He₂³⁺ at a bond length of 2, lowest σu state: a lower bound from the local energy, built term by term

An electron moves around two fixed nuclei on the z axis: A, of charge 2, at z = −1, and B, of charge 2, at z = 1. Its distances are a from A and b from B. E is the lowest level with angular momentum 0 about the z axis that is odd in z. In atomic units, without the constant Coulomb energy between A and B,
  H = −∇²/2 + V, with V = −2/a − 2/b.
A large variational calculation gives E ≈ −2.78220 (computed), and the continuum for this symmetry starts at 0. The task is to prove a lower bound without a basis set.

The configurations are |a − b| ≤ 2 ≤ a + b. Let c = (a² + b² − 4)/(2ab), the cosine of the angle between the directions to A and B. Also z = (a² − b²)/4. The lowest state is unique and has no nodes beyond those that its symmetry forces, so it is χ times a function of a and b that is symmetric in a and b, where χ = z. As ∇²χ = 0, ∇²(χf) = χΔf, where Δf = ∇²f + 2∇χ·∇f/χ. Then
  |∇a|² = 1, |∇b|² = 1, ∇a·∇b = c, Δa = 2/(az) + 4/a, Δb = 4/b − 2/(bz).

The local energy of φ = χ exp(−S) is
  W = Hφ/φ = V + ΔS/2 − |∇S|²/2.
For any state ψ of this form, integration by parts gives ⟨ψ|H − W|ψ⟩ = ∫|∇ψ − ψ∇φ/φ|²/2 ≥ 0, so E ≥ inf W (Barta's inequality). Here S must be finite inside the region. It may have cusps, but no kink across a surface, which would add a delta function to W. W is concave in the coefficients of S, so optimizing them is a convex problem with one constraint for each configuration, and only a few constraints are active. Adding a multiple of f to S changes W at the rate Δf/2 − ∇S·∇f. It can raise the best bound by at most its coefficient times the sum of these rates, weighted by the active constraints' Lagrange multipliers. Limits are for ε → 0⁺. Where W diverges, the constraint is that its leading coefficient is not negative, and the rates are those of that coefficient. The rates use the printed coefficients. Multipliers and optimized values are only computed. The multipliers add up to 1, apart from those where W diverges, and negligible ones are left out. “Proved” means that W ≥ the bound, with its denominators cleared, was verified rigorously for all configurations by Bernstein subdivision. Proved bounds are rounded down, and the gaps and their percentages come from the bounds and E as printed.

Start with S = α(a + b), for which
  W = α/(az) − α/(bz) + 2(α − 1)/a + 2(α − 1)/b − α² − α²c.
With α = 2, E ≥ −8 is proved, which leaves a gap of 5.2 to the computed E.
At the optimum, the active constraints are:
  (1) a = 1/ε + 2, b = 1/ε (far away, on the axis, on the side of B): W → −2α², multiplier 1
  (2) a = 2 + ε, b = ε (at B): εW → α − 2, multiplier 8

Each new term comes from a scan of simple ones, with constants sized from the variational wave function. Every candidate in turn is added, with all the coefficients roughly optimized, and one is picked by how much of the gap it closes, with a penalty for a long Δf. The other candidates shown are sampled afterwards, favouring those that gain, but leaving out any that beat it or nearly tie. Pairs of the candidates shown are tried too, though some may be skipped. A pair is kept only if it looks clearly better than those tried that include the term picked and have no tiny coefficient. The search also tries dropping a term that it added earlier, or changing any constant in it. These tries are reported only when they are adopted.

Round 1. About 20 candidates are tried for a term βf, including these:
  f = ln(a² + b²), Δf = 4(4 + 3a² + 3b²)/(a² + b²)².
  f = b/(0.5 + a) + a/(0.5 + b), Δf = −2/(bz(0.5 + a)) + 4/(b(0.5 + a)) − 2b/(az(0.5 + a)²) − 4b/(a(0.5 + a)²) − 2c/(0.5 + a)² + 2b/(0.5 + a)³ + 2/(az(0.5 + b)) + 4/(a(0.5 + b)) + 2a/(bz(0.5 + b)²) − 4a/(b(0.5 + b)²) − 2c/(0.5 + b)² + 2a/(0.5 + b)³.
  f = (a − b)², Δf = 4a/(bz) − 4b/(az) + 20 − 8a/b − 8b/a − 4c.
  f = ln(2 + a) + ln(2 + b), Δf = 2/(az(2 + a)) + 4/(a(2 + a)) − 1/(2 + a)² − 2/(bz(2 + b)) + 4/(b(2 + b)) − 1/(2 + b)².
  f = b/(2 + a) + a/(2 + b), Δf = −2/(bz(2 + a)) + 4/(b(2 + a)) − 2b/(az(2 + a)²) − 4b/(a(2 + a)²) − 2c/(2 + a)² + 2b/(2 + a)³ + 2/(az(2 + b)) + 4/(a(2 + b)) + 2a/(bz(2 + b)²) − 4a/(b(2 + b)²) − 2c/(2 + b)² + 2a/(2 + b)³.
  f = 1/(a + b), Δf = −2/(ab(a + b)).
With all the coefficients optimized again:
  f | rates at (1), (2) | weighted sum | best β | bound
  ln(a² + b²) | 0, 0 | 0 | no gain (meaning under about 1% of what is left to gain)
  b/(0.5 + a) + a/(0.5 + b) | 0, −7.6 | −61 | −0.16 | −3.6
  (a − b)² | 0, −4 | −32 | −0.17 | −3.7
  ln(2 + a) + ln(2 + b) | 0, 0.5 | 4 | 5.5 | −3.1
  b/(2 + a) + a/(2 + b) | 0, −0.25 | −2 | −1.9 | −4.9
  1/(a + b) | 0, −0.25 | −2 | −1.8 | −5.2
Keep ln(2 + a) + ln(2 + b), so that S = α(a + b) + β(ln(2 + a) + ln(2 + b)).
With β = 5.5 and α = −0.42, E ≥ −3.15 is proved, which leaves a gap of 0.37.
At the optimum, the active constraints are:
  (1) a = 2.39, b = 0.39 (on the axis, on the side of B): multiplier 0.75
  (2) a = 1.575, b = 0.425 (between A and B, on the side of B): multiplier 0.25
Constraint (1) lies on a = 2 + b, where
  W = 2(α − 1)/b − α/(b(1 + b)) − β/(b(1 + b)(2 + b)) + α/((1 + b)(2 + b)) + β/((1 + b)(2 + b)(4 + b)) + 2β/(b(2 + b)) + 2(α − 1)/(2 + b) + 2β/((2 + b)(4 + b)) − β/(2(2 + b)²) − β/(2(4 + b)²) − (2α + β/(2 + b) + β/(4 + b))²/2.

Round 2. About 15 candidates are tried for a term γf, including these:
  f = a²/(0.5 + a) + b²/(0.5 + b), Δf = 4/(z(0.5 + a)) + 10/(0.5 + a) − 2a/(z(0.5 + a)²) − 8a/(0.5 + a)² + 2a²/(0.5 + a)³ − 4/(z(0.5 + b)) + 10/(0.5 + b) + 2b/(z(0.5 + b)²) − 8b/(0.5 + b)² + 2b²/(0.5 + b)³.
  f = ln(a² + b²).
  f = ln(20 + a² + b²), Δf = 4(104 + 3a² + 3b²)/(20 + a² + b²)².
  f = 1/(a + b).
  f = (a − b)².
  f = b/(5 + a) + a/(5 + b), Δf = −2/(bz(5 + a)) + 4/(b(5 + a)) − 2b/(az(5 + a)²) − 4b/(a(5 + a)²) − 2c/(5 + a)² + 2b/(5 + a)³ + 2/(az(5 + b)) + 4/(a(5 + b)) + 2a/(bz(5 + b)²) − 4a/(b(5 + b)²) − 2c/(5 + b)² + 2a/(5 + b)³.
  f = (a − b)⁴, Δf = 4(20 − 7a² + 14ab − 7b²)(a − b)²/(ab).
With all the coefficients optimized again:
  f | rates at (1), (2) | weighted sum | best γ | bound
  a²/(0.5 + a) + b²/(0.5 + b) | −0.77, 3.2 | 0.22 | 0.55 | −3.03
  ln(a² + b²) | −1.32, 4.01 | 0.013 | no gain
  ln(20 + a² + b²) | −0.22, 0.51 | −0.038 | −4.4 | −2.99
  1/(a + b) | 0.32, −0.75 | 0.053 | 0.55 | −3.13
  (a − b)² | −8.6, 11 | −3.7 | −0.079 | −2.94
  b/(5 + a) + a/(5 + b) | −0.29, 0.60 | −0.068 | −2.6 | −3.03
  (a − b)⁴ | −69, 51 | −39 | −0.0083 | −3.03
Keep (a − b)², so that S = α(a + b) + β(ln(2 + a) + ln(2 + b)) + γ(a − b)².
With γ = −0.08, β = 2 and α = 0.782, E ≥ −2.941 is proved, which leaves a gap of 0.16.
At the optimum, the active constraints are:
  (1) a = 2.67, b = 0.67 (on the axis, on the side of B): multiplier 0.64
  (2) a = 1.725, b = 0.275 (between A and B, on the side of B): multiplier 0.36
Constraint (2) lies on a = 1 + 0.5ℓ, b = 1 − 0.5ℓ for some ℓ, where
  W = 4γ + 4α/(ℓ(2 + ℓ)) + 4(α + 2γ − 1)/(2 + ℓ) + 8γℓ/(2 + ℓ) + 4β/(ℓ(2 + ℓ)(3 + 0.5ℓ)) + 4β/((2 + ℓ)(3 + 0.5ℓ)) − 4α/(ℓ(2 − ℓ)) + 4(α + 2γ − 1)/(2 − ℓ) − 8γℓ/(2 − ℓ) − 8β/(ℓ(2 − ℓ)(6 − ℓ)) + 8β/((2 − ℓ)(6 − ℓ)) − β/(2(3 + 0.5ℓ)²) − 2β/(6 − ℓ)² − (4γℓ + β/(3 + 0.5ℓ) − 2β/(6 − ℓ))²/2.

Round 3. Try other constants in the term ln(2 + a) + ln(2 + b), written as ln(k + a) + ln(k + b):
  k = 0.3: −3.035
  k = 1: −2.973
  k = 5: −2.895
Keep k = 5, so that S = α(a + b) + β(ln(5 + a) + ln(5 + b)) + γ(a − b)².
With γ = −0.07, β = 10 and α = −0.19, E ≥ −2.902 is proved, which leaves a gap of 0.12.
At the optimum, the active constraints are:
  (1) a = 2.56, b = 0.62 (on the side of B): multiplier 0.67
  (2) a = 1.72, b = 0.28 (between A and B, on the side of B): multiplier 0.33

Round 4. About 14 candidates are tried for a term δf, including these:
  f = 1/(a + b).
  f = a²/(2 + a) + b²/(2 + b), Δf = 4/(z(2 + a)) + 10/(2 + a) − 2a/(z(2 + a)²) − 8a/(2 + a)² + 2a²/(2 + a)³ − 4/(z(2 + b)) + 10/(2 + b) + 2b/(z(2 + b)²) − 8b/(2 + b)² + 2b²/(2 + b)³.
  f = ln(0.5 + a) + ln(0.5 + b), Δf = 2/(az(0.5 + a)) + 4/(a(0.5 + a)) − 1/(0.5 + a)² − 2/(bz(0.5 + b)) + 4/(b(0.5 + b)) − 1/(0.5 + b)².
  f = (a − b)⁴.
  f = a/(0.5 + a) + b/(0.5 + b), Δf = 2/(az(0.5 + a)) + 4/(a(0.5 + a)) − 2/(z(0.5 + a)²) − 6/(0.5 + a)² + 2a/(0.5 + a)³ − 2/(bz(0.5 + b)) + 4/(b(0.5 + b)) + 2/(z(0.5 + b)²) − 6/(0.5 + b)² + 2b/(0.5 + b)³.
  f = b/(2 + a) + a/(2 + b).
  f = a/(2 + a) + b/(2 + b), Δf = 2/(az(2 + a)) + 4/(a(2 + a)) − 2/(z(2 + a)²) − 6/(2 + a)² + 2a/(2 + a)³ − 2/(bz(2 + b)) + 4/(b(2 + b)) + 2/(z(2 + b)²) − 6/(2 + b)² + 2b/(2 + b)³.
With all the coefficients optimized again:
  f | rates at (1), (2) | weighted sum | best δ | bound
  1/(a + b) | 0.32, −1.0 | −0.12 | −0.74 | −2.822
  a²/(2 + a) + b²/(2 + b) | −1.19, 2.71 | 0.097 | 0.39 | −2.876
  ln(0.5 + a) + ln(0.5 + b) | −1.4, 2.1 | −0.25 | −0.13 | −2.875
  (a − b)⁴ | −28, 67 | 3.4 | no gain
  a/(0.5 + a) + b/(0.5 + b) | −0.65, 0.31 | −0.33 | −0.067 | −2.878
  b/(2 + a) + a/(2 + b) | −0.50, 1.5 | 0.16 | 0.49 | −2.853
  a/(2 + a) + b/(2 + b) | −0.42, 0.72 | −0.044 | −0.77 | −2.876
Keep 1/(a + b), so that S = α(a + b) + β(ln(5 + a) + ln(5 + b)) + γ(a − b)² + δ/(a + b).
With δ = −0.7, γ = −0.114, β = 2.5 and α = 0.906, E ≥ −2.823 is proved, which leaves a gap of 0.041.
At the optimum, the active constraints are:
  (1) a = 1.95, b = 0.31 (on the side of B): multiplier 0.56
  (2) a = 2.68, b = 0.91 (on the side of B): multiplier 0.44

Round 5. About 13 candidates are tried for a term ηf, including these:
  f = (a − b)⁴.
  f = 1/(a² + b²), Δf = −4(8 + a² + b²)/(a² + b²)³.
  f = a²/(0.5 + a) + b²/(0.5 + b).
  f = ln(a² + b²).
  f = a/(0.5 + a) + b/(0.5 + b).
  f = a/(2 + a) + b/(2 + b).
With all the coefficients optimized again:
  f | rates at (1), (2) | weighted sum | best η | bound
  (a − b)⁴ | 27, −1.4 | 15 | 0.0022 | −2.795
  1/(a² + b²) | −0.105, 0.205 | 0.031 | 0.13 | −2.819
  a²/(0.5 + a) + b²/(0.5 + b) | 1.89, −2.12 | 0.13 | 0.067 | −2.815
  ln(a² + b²) | 0.908, −1.27 | −0.050 | −0.038 | −2.821
  a/(0.5 + a) + b/(0.5 + b) | −0.025, −0.51 | −0.24 | −0.033 | −2.815
  a/(2 + a) + b/(2 + b) | 0.33, −0.46 | −0.018 | −0.39 | −2.818
Keep (a − b)⁴, so that S = α(a + b) + β(ln(5 + a) + ln(5 + b)) + γ(a − b)² + δ/(a + b) + η(a − b)⁴.
With η = 0.0022, δ = −0.8, γ = −0.133, β = 1.65 and α = 1.0186, E ≥ −2.7952 is proved, which leaves a gap of 0.013.
At the optimum, the active constraints are:
  (1) a = 1.83, b = 0.41 (on the side of B): multiplier 0.54
  (2) a = 3, b = 1 (on the axis, on the side of B): multiplier 0.31
  (3) a = 2.26, b = 0.26 (on the axis, on the side of B): multiplier 0.15

Round 6. About 12 candidates are tried for a term ζf, including these:
  f = ln(2 + a² + b²), Δf = 4(14 + 3a² + 3b²)/(2 + a² + b²)².
  f = b/(5 + a) + a/(5 + b).
  f = a/(2 + a) + b/(2 + b).
  f = a/(0.5 + a) + b/(0.5 + b).
With all the coefficients optimized again:
  f | rates at (1), (2), (3) | weighted sum | best ζ | bound
  ln(2 + a² + b²) | 1.08, −1.13, −0.841 | 0.11 | 0.078 | −2.7886
  b/(5 + a) + a/(5 + b) | 0.287, −0.344, −0.233 | 0.013 | 0.75 | −2.7875
  a/(2 + a) + b/(2 + b) | 0.11, −0.48, 0.33 | −0.040 | −0.21 | −2.7897
  a/(0.5 + a) + b/(0.5 + b) | −0.39, −0.48, 0.30 | −0.31 | −0.012 | −2.7923
Keep b/(5 + a) + a/(5 + b), so that S = α(a + b) + β(ln(5 + a) + ln(5 + b)) + γ(a − b)² + δ/(a + b) + η(a − b)⁴ + ζ(b/(5 + a) + a/(5 + b)).
With ζ = 0.75, η = 0.0022, δ = −0.7, γ = −0.1476, β = 1.31 and α = 0.9984, E ≥ −2.7877 is proved, which leaves a gap of 0.0055.
The search went further, but those steps are left out, as each gained little or was not proved.

In all, S = 0.9984(a + b) + 1.31(ln(5 + a) + ln(5 + b)) − 0.1476(a − b)² − 0.7/(a + b) + 0.0022(a − b)⁴ + 0.75(b/(5 + a) + a/(5 + b))
gives E ≥ −2.7877. The gap is 0.11% of the first one, and 0.20% of the binding energy. Optimized, all the terms give −2.7875, and leaving out one that was added earlier would give:
  without ln(5 + a) + ln(5 + b): −2.7960
  without (a − b)²: −2.868
  without 1/(a + b): −2.831
  without (a − b)⁴: −2.818